When do the charges 1 and −4 bind the state (2,0,0)?

An electron in ℝ³ has H = −½Δ − 1/r_A + 4/r_B in atomic units, with A and B fixed R apart. In ξ = (r_A+r_B)/R and η = (r_B−r_A)/R, that state has axial angular momentum m = 0, 2 nodes in ξ and no node in η. We enclose the critical distance R* beyond which its energy E is negative.

Bounds are rounded outwards (lower ones down, upper ones up). Gaps and percentages come from the printed bounds, and the last table's shares are rounded down.

Far apart it is A's n = 3 parabolic state with n₁ = 2 and n₂ = 0, and E ≈ −1/18 + 4/R − 36/R², whose first two terms cancel at R = 72. By scaling, a level once bound stays so as R grows. At zero energy, 2r_Ar_B·H splits into X = −∂(ξ²−1)∂ + 3Rξ and Y = −∂(1−η²)∂ − 5Rη. The state is bound exactly when X's third eigenvalue α and Y's lowest β have α + β < 0.
Put κ² = 6R and x = κ(ξ−1). Expand in Laguerre functions, f = e^(−x/2) Σ cₖLₖ(x). X is the diagonal κ(2k+1) + κ²/2 + ¼, plus D†D with D = x d/dx + ½. D†D is a sum of squares, Σ ¼[k·cₖ₋₁ − (k+1)cₖ₊₁]². On series Σ (2l+1)uₗPₗ(η) of Legendre polynomials, Y has the form Σ [(2l+1)(l²+l−5R)uₗ² + 5R(l+1)(uₗ−uₗ₊₁)²]. Dropping squares lowers every eigenvalue, setting coefficients to zero raises it, and the negative pivots of Gaussian elimination count a form's negative eigenvalues. Forms are shown rounded, but their pivots come from the exact ones.

Take κ = 19, so R = 361/6, and drop the squares that reach k ≥ 6 or l ≥ 11. X − 278 leaves a tail ≥ 149 and
−78.25c₀² − 40.25c₁² − 2.25c₂² + 35.75c₃² + 73.75c₄² + 111.8c₅² + 0.25c₁² + 0.25(c₀ − 2c₂)² + 0.25(2c₁ − 3c₃)² + 0.25(3c₂ − 4c₄)² + 0.25(4c₃ − 5c₅)²,
with the pivots −78.0 (c₀), −39.0 (c₁), 1.00 (c₂), 42.1 (c₃), 68.8 (c₄), 117 (c₅), so α ≥ 278. Y + 278 leaves a tail ≥ 109 and this matrix:
l | diagonal | to l+1 | pivot
0 | 278 | −300.8 | 278
1 | 840 | −601.7 | 514
2 | 1420 | −902.5 | 716
3 | 2030 | −1203 | 893
4 | 2682 | −1504 | 1060
5 | 3388 | −1805 | 1254
6 | 4160 | −2106 | 1563
7 | 5010 | −2407 | 2172
8 | 5950 | −2708 | 3284
9 | 6992 | −3008 | 4760
10 | 4839 | – | 2937
With no negative pivot, β ≥ −278, so R* ≥ 361/6.

Take κ = 19.5, so R = 63.375, and zero the coefficients with k ≥ 6 or l ≥ 11. X − 292 leaves the form
−82.13c₀² − 43.13c₁² − 4.125c₂² + 34.88c₃² + 73.88c₄² + 112.9c₅² + 0.25c₁² + 0.25(c₀ − 2c₂)² + 0.25(2c₁ − 3c₃)² + 0.25(3c₂ − 4c₄)² + 0.25(4c₃ − 5c₅)² + 0.25(5c₄)² + 0.25(6c₅)²,
with the pivots −81.9 (c₀), −41.9 (c₁), −0.872 (c₂), 41.2 (c₃), 94.4 (c₄), 128 (c₅), so α < 292. Y + 292 leaves this matrix:
l | diagonal | to l+1 | pivot
0 | 292 | −316.9 | 292
1 | 882 | −633.8 | 538
2 | 1490 | −950.6 | 744
3 | 2128 | −1268 | 913
4 | 2808 | −1584 | 1048
5 | 3542 | −1901 | 1147
6 | 4342 | −2218 | 1189
7 | 5220 | −2535 | 1083
8 | 6188 | −2852 | 255
9 | 7258 | −3169 | −24649
10 | 8442 | – | 8849
With one negative pivot, β < −292, so R* < 63.375.

With R tuned, longer cuts close in on R*:
Laguerre terms | Legendre terms | R* ≥ | R* < | gap/R* | time
4 | 2 | 40.2 | none | – | 10 ms
4 | 5 | 49.2 | 76.1 | 43% | 10 ms
4 | 8 | 58.4 | 63.1 | 7.6% | 10 ms
6 | 11 | 62.181 | 62.238 | 0.092% | 20 ms
6 | 14 | 62.2166 | 62.2253 | 0.014% | 20 ms
9 | 14 | 62.22459 | 62.22481 | 0.00035% | 20 ms
9 | 17 | 62.2247537 | 62.2247542 | 8.0×10⁻⁷% | 20 ms
The estimate 72 was 16% too large.

Past 62.2, separation at E < 0 encloses the energy:
R | E | share of −1/18, at least | large-R series
68 | [−0.00754, −0.00405] | 7.2% | −0.00452
81 | [−0.0114, −0.0113] | 20% | −0.0117
100 | [−0.0190, −0.0189] | 34% | −0.0192
120 | [−0.0247, −0.0246] | 44% | −0.0247
190 | [−0.0355, −0.0354] | 63% | −0.0355
310 | [−0.0431, −0.0430] | 77% | −0.0430